Free energy of the Ising antiferromagnet in a field on a two-dimensional net with coordination 4 and 6

The infinite net has sites A, B and C in each cell (x,y). The bonds are A–A(0,1), A–B, A–C, A–C(−1,0), A–C(0,−1), B–B(0,1), B–C, C–C(0,1) and their translates, where a bare letter means cell 0. Each site has a spin + or −, and δᵢⱼ is 1 for equal spins and 0 otherwise, while uᵢ is 1 for + and 0 for −. The Boltzmann weight has a factor (3/4)^δᵢⱼ for each bond and 4^uᵢ for each site. Up to a shift of the energy's zero, that is H = −ΣJσᵢσⱼ − hΣσᵢ with βJ = −0.144 and βh = 0.693. Z sums these weights on a box of N sites with free boundaries. Bound p = lim (ln Z)/N, which is −βf per site.

Bounds are rounded outwards (lower ones down, upper ones up). Gaps and percentages come from the printed numbers.

Give the states +, − independent probabilities (15/22, 7/22) on A and C; (5/7, 2/7) on B. By Gibbs–Bogoliubov, p is at least any state's entropy plus its mean log weight, here 0.6164 + 1.5261 ln(3/4) + 0.6926 ln 4, so p ≥ 1.1375.

Order the sites by y, then x, then letter, and write the weight as a product of one factor W per site, which depends on that site and on a few earlier ones, its shield. Summing over the last site turns its W into a number R(shield), and so on backwards, so each site multiplies Z by between min R and max R. Moving a positive factor from some sites in one W to their translates in another leaves p unchanged, and can make R more even. Each site is numbered 0, and its shield 1, 2, … is the first k of its list, but always includes those before the semicolon, with which it interacts.
A: C(−1,0), C(0,−1), A(0,−1); B(0,−1), C(1,−1), A(1,−1), A(−1,0), B(1,−1), B(−1,0), C(2,−1)
B: A, B(0,−1); C(0,−1), C(1,−1), A(1,−1), C(−1,0), B(1,−1), A(−1,0), B(−1,0), C(2,−1)
C: B, A, C(0,−1); C(1,−1), A(1,−1), C(−1,0), B(1,−1), C(2,−1), A(−1,0), A(2,−1)

With nothing moved, only the sites that interact with site 0 matter.
A: W = (3/4)^(δ₀₁ + δ₀₂ + δ₀₃) · 4^u₀, so R(+++) = 27/16 + 1 = 43/16, R(++−) = R(+−+) = R(−++) = 9/4 + 3/4 = 3, R(+−−) = R(−+−) = R(−−+) = 3 + 9/16 = 57/16, R(−−−) = 4 + 27/64 = 283/64.
B: W = (3/4)^(δ₀₁ + δ₀₂) · 4^u₀, so R(++) = 9/4 + 1 = 13/4, R(+−) = R(−+) = 3 + 3/4 = 15/4, R(−−) = 4 + 9/16 = 73/16.
C: W = (3/4)^(δ₀₁ + δ₀₂ + δ₀₃) · 4^u₀, so R(+++) = 27/16 + 1 = 43/16, R(++−) = R(+−+) = R(−++) = 9/4 + 3/4 = 3, R(+−−) = R(−+−) = R(−−+) = 3 + 9/16 = 57/16, R(−−−) = 4 + 27/64 = 283/64.
Hence 43/16 × 13/4 × 43/16 ≤ e^(3p) ≤ 283/64 × 73/16 × 283/64, and 1.051 ≤ p ≤ 1.497.

At k = 2, move factors from 3 of A to 0 of A; 2 of A to 0 of C; 1 of B to 0 of A; 2 of B to 0 of B; 2 of C to 0 of A; 1 of C to 0 of B and 3 of C to 0 of C.
A: W = (3/4)^(δ₀₁ + δ₀₂ + δ₀₃) · 4^u₀ · (5/6)^(u₀ − u₃) · (9/8)^u₂ · (13/15)^(2u₀), so R(+++) = 2.776, R(++−) = 1.584 + 0.844 = 2.428, R(+−+) = 2.590, R(+−−) = 2.440, R(−++) = 2.914, R(−+−) = 2.745, R(−−+) = 2.253 + 0.675 = 2.928, R(−−−) = 2.926.
B: W = (3/4)^(δ₀₁ + δ₀₂) · 4^u₀ · (15/13)^(−2u₀ + u₁ + u₂), so R(++) = 2.250 + 1.331 = 3.581, R(+−) = R(−+) = 2.600 + 0.865 = 3.465, R(−−) = 3.004 + 0.563 = 3.567.
C: W = (3/4)^(δ₀₁ + δ₀₂ + δ₀₃) · 4^u₀ · (8/9)^u₀ · (15/13)^(−u₀ + u₁ + u₂ + u₃), so R(+++) = 1.997 + 1.536 = 3.533, R(++−) = R(+−+) = R(−++) = 2.3077 + 0.9985 ≈ 3.306, R(+−−) = R(−+−) = R(−−+) = 2.667 + 0.649 = 3.316, R(−−−) = 3.081 + 0.422 = 3.503.
Hence, rounding outwards, 2.428 × 3.465 × 3.306 ≤ e^(3p) ≤ 2.929 × 3.582 × 3.534, and 1.108 ≤ p ≤ 1.205.

Next, arbitrary moved factors are optimized for each side separately, the lower one by a local search. The upper bound is then the Markov entropy decomposition, which replaces the entropy per site by that of a site given its shield. Gaps are relative to Δ = p − 1.0027, the gain over uniformly random states, which is 0.154 at the midpoint of the best bounds.
k | shield states | p ≥ | p ≤ | gap/Δ | time
2 | 20 | 1.147 | 1.169 | 14% | 0.2 s
3 | 24 | 1.149 | 1.165 | 10% | 0.2 s
4 | 48 | 1.1529 | 1.1608 | 5.1% | 0.2 s
5 | 96 | 1.1548 | 1.1571 | 1.5% | 0.3 s
6 | 192 | 1.15574 | 1.15659 | 0.55% | 0.3 s
7 | 384 | 1.15616 | 1.15643 | 0.18% | 0.6 s
8 | 768 | 1.15618 | 1.15639 | 0.14% | 1 s
9 | 1,536 | 1.15622 | 1.15638 | 0.10% | 6 s
10 | 3,072 | 1.156245 | 1.156338 | 0.060% | 24 s

Adding C(1,−1) for A, A(1,−1) for B and A(1,−1) for C at k = 5 divides the gap by 3.4, while adding B(1,−1) for A, A(−1,0) for B and C(2,−1) for C at k = 8 removes 22% of it. The Bethe approximation, 1.1576, lies 0.82% of Δ above the best upper bound. At k = 7, the upper bound is 1.497 with nothing moved, 1.1893 with one-site factors, 1.15684 with pairs and 1.15643 with triples, as with all factors.

The local distribution that attains the k = 10 upper bound has, uncertified, ⟨δᵢⱼ⟩ = 0.517 and ⟨uᵢ⟩ = 0.683, against 0.572 and 0.693 in the product state. With the weight 4^(uᵢ) changed to w^(uᵢ), w = 200/51 gives p ≤ 1.142839 and w = 102/25 gives p ≤ 1.169886. As p is convex in ln w, with slope ⟨uᵢ⟩, chords to p ≥ 1.156245 prove 0.676 ≤ ⟨uᵢ⟩ ≤ 0.689, averaged over sites.